The Cl–F midpoint density in chlorine monofluoride from energy bounds alone

Chlorine monofluoride, ClF, has a bond of 1.64 Å, with z pointing from Cl to F. Ĥ is the Coulomb Hamiltonian of 10 electrons (16 more are frozen) in 8 orbitals: 2π⁴ 7σ² 3π⁴ of Hartree–Fock (RHF) in cc-pVTZ, and the span of their 3 most occupied MP2 natural virtuals. Its rounded integrals define a finite-basis problem, not the continuum one. Energies are in mEh, with totals counted from E(RHF) = −558.900 Eh. The Fock levels are 2π −720 (87% on F), 7σ −694 (60% on F), 3π −493 (87% on Cl), 8σ 254 (64% on Cl) and 4π 1057. Percentages are uncertified weights of orbitals on atoms and, below, of vectors in excitations i → a of the RHF determinant (only the largest are listed).

ψ is the lowest of 326 ¹A₁ states (in C₂v), and A is the Cl–F midpoint density, the density of all electrons halfway between those nuclei (in a₀⁻³). Operators are projected on these states. Enclose ⟨A⟩ in ψ from the concavity of the lowest energy of Ĥ + λA, using a sharp floor under the second level and these trial states, found anew at each λ in fixed orbitals: Ritz vectors in the Hartree–Fock determinant's Krylov spaces. Bounds are rounded outwards. Widths are taken from the printed bounds; other table entries, intermediate steps and diagnostics use unrounded values.

As exceptions, the worked example's bounds on ⟨A⟩, its δ, each λ* and ratios quoted in the text come from the printed numbers. The Ritz bound U is rounded up, and Temple's L down.

The RHF value is 0.224. A's spectrum lies between A₋ = 0.107 and A₊ = 0.249. With ψ as a trial state, the lowest ¹A₁ level of Ĥ + λ(A − 0.224) obeys E₀(λ) ≤ E₀(0) + λ(⟨A⟩ − 0.224). So ⟨A⟩ is enclosed by a Ritz bound U ≥ E₀(0) and Temple's L = E − σ²/(β − E) ≤ E₀(±λ), where E and σ are a trial state's mean energy and spread. β is the second level (at λ = 0, 55% 3π² → 8σ²) rounded down, and is proved by an untimed Cholesky factorization after lifting the lowest state. λ is in mEh per a₀⁻³.

Krylov 4 (4 functions) has U = −87.55. At λ = 1000, L = −90.374 − 66.201²/(539 + 90.374) ≈ −97.34, so ⟨A⟩ ≥ 0.224 + (−97.34 + 87.55)/1000 ≈ 0.214. At λ = −2000, L = −89.740 − 65.390²/(508 + 89.740) ≈ −96.90, so ⟨A⟩ ≤ 0.224 + (−87.55 + 96.90)/2000 ≈ 0.229.
λ | E | σ | β | L | ⟨A⟩
−10000 | −175.79 | 100 | 316 | −196.19 | ≤ 0.235
−5000 | −110.14 | 94.0 | 436 | −126.34 | ≤ 0.232
−2000 | −89.74 | 65.4 | 508 | −96.90 | ≤ 0.229
−1000 | −87.41 | 58.1 | 532 | −92.88 | ≤ 0.230
−500 | −87.17 | 57.0 | 544 | −92.32 | ≤ 0.234
0 | −87.55 | 58.0 | 556 | −92.78 | –
200 | −87.90 | 59.0 | 561 | −93.26 | ≥ 0.195
500 | −88.61 | 61.1 | 566 | −94.31 | ≥ 0.210
1000 | −90.37 | 66.2 | 539 | −97.34 | ≥ 0.214
2000 | −96.22 | 81.5 | 478 | −107.79 | ≥ 0.213
5000 | −136.81 | 149 | 259 | −193.05 | ≥ 0.202

Summed over excited states, the uncertified curvature −E₀″(0) is χ = 2×0.00770²/660 (47% 3π² → 8σ²) + 2×0.0299²/683 (83% 7σ → 8σ) + 2×0.00832²/1150 (57% 7σ² → 8σ²) + 2×0.00768²/1284 (64% 3π → 4π) + … ≈ 3.19×10⁻⁶. If the uncertainty δ = U − L(0) = 5.23 and χ stayed constant, ±λ would give a width of 2δ/λ + χλ, which is least, 0.012, at λ* = √(10.46/(3.19×10⁻⁶)) ≈ 1800. Of the actual 0.015, rounding aside, about 58% comes from the errors of L, 32% from curvature and the rest from the error of U. Upper bounds E cannot replace L: doing so at λ = ±50 would claim [0.222500, 0.222634], and miss the true 0.222436.

For each trial space, trying round λ in a range set by λ*, the excitation gap and A's spread, and with the width in units of 0.00193, the distance from RHF's 0.22437 to the uncertified true 0.22244:
trial | dimension | ms each | δ | λ* | best λ tried | lower | upper | width
RHF | 1 | <0.1 | 420 | 16000 | 5000, −10000 | A₋ | A₊ | 74
Krylov 2 | 2 | 0.2 | 49 | 5500 | 2000, −5000 | 0.185 | 0.242 | 30
Krylov 4 | 4 | 0.4 | 5.2 | 1800 | 1000, −2000 | 0.214 | 0.229 | 7.8
Krylov 6 | 6 | 0.5 | 0.25 | 400 | ±500 | 0.2210 | 0.2238 | 1.5
Krylov 8 | 8 | 0.8 | 0.015 | 97 | ±100 | 0.22213 | 0.22276 | 0.33
Krylov 12 | 12 | 1 | 0.00019 | 11 | ±10 | 0.222400 | 0.222472 | 0.037

From Krylov 4 to Krylov 12, δ shrinks 27000-fold and the width 210-fold. The RHF value, 0.2243654, is first excluded by Krylov 6, and Krylov 12 proves that correlation in this space lowers ⟨A⟩ by 0.001893 to 0.001966 a₀⁻³. Of the uncertified shift, −0.00193, changes of occupation (chiefly 2π −0.021, 7σ −0.042, 3π −0.013, 8σ +0.045 and 4π +0.031) supply −0.00190. The other −0.00003 is off-diagonal, A_pq times the density matrix, with its largest term from 7σ–8σ (2×0.0263×(−0.000486) ≈ −2.6×10⁻⁵).

Varying Cl–F, with new orbitals but λ kept near its best value above, Krylov 12 gives:
Cl–F | RHF value | β − U | δ | λ | lower | upper
1.40 Å | 0.3858 | 819 | 3.5×10⁻⁵ | ±10 | 0.384495 | 0.384510
1.64 Å | 0.2244 | 645 | 0.00019 | ±10 | 0.222400 | 0.222472
1.90 Å | 0.1264 | 387 | 0.0066 | ±50 | 0.12419 | 0.12459
2.20 Å | 0.0671 | 197 | 0.10 | ±50 | 0.0629 | 0.0671
2.60 Å | 0.0309 | 81 | 0.88 | ±50 | 0.010 | 0.046

So ⟨A⟩ falls at each step from 1.40 Å to 2.60 Å.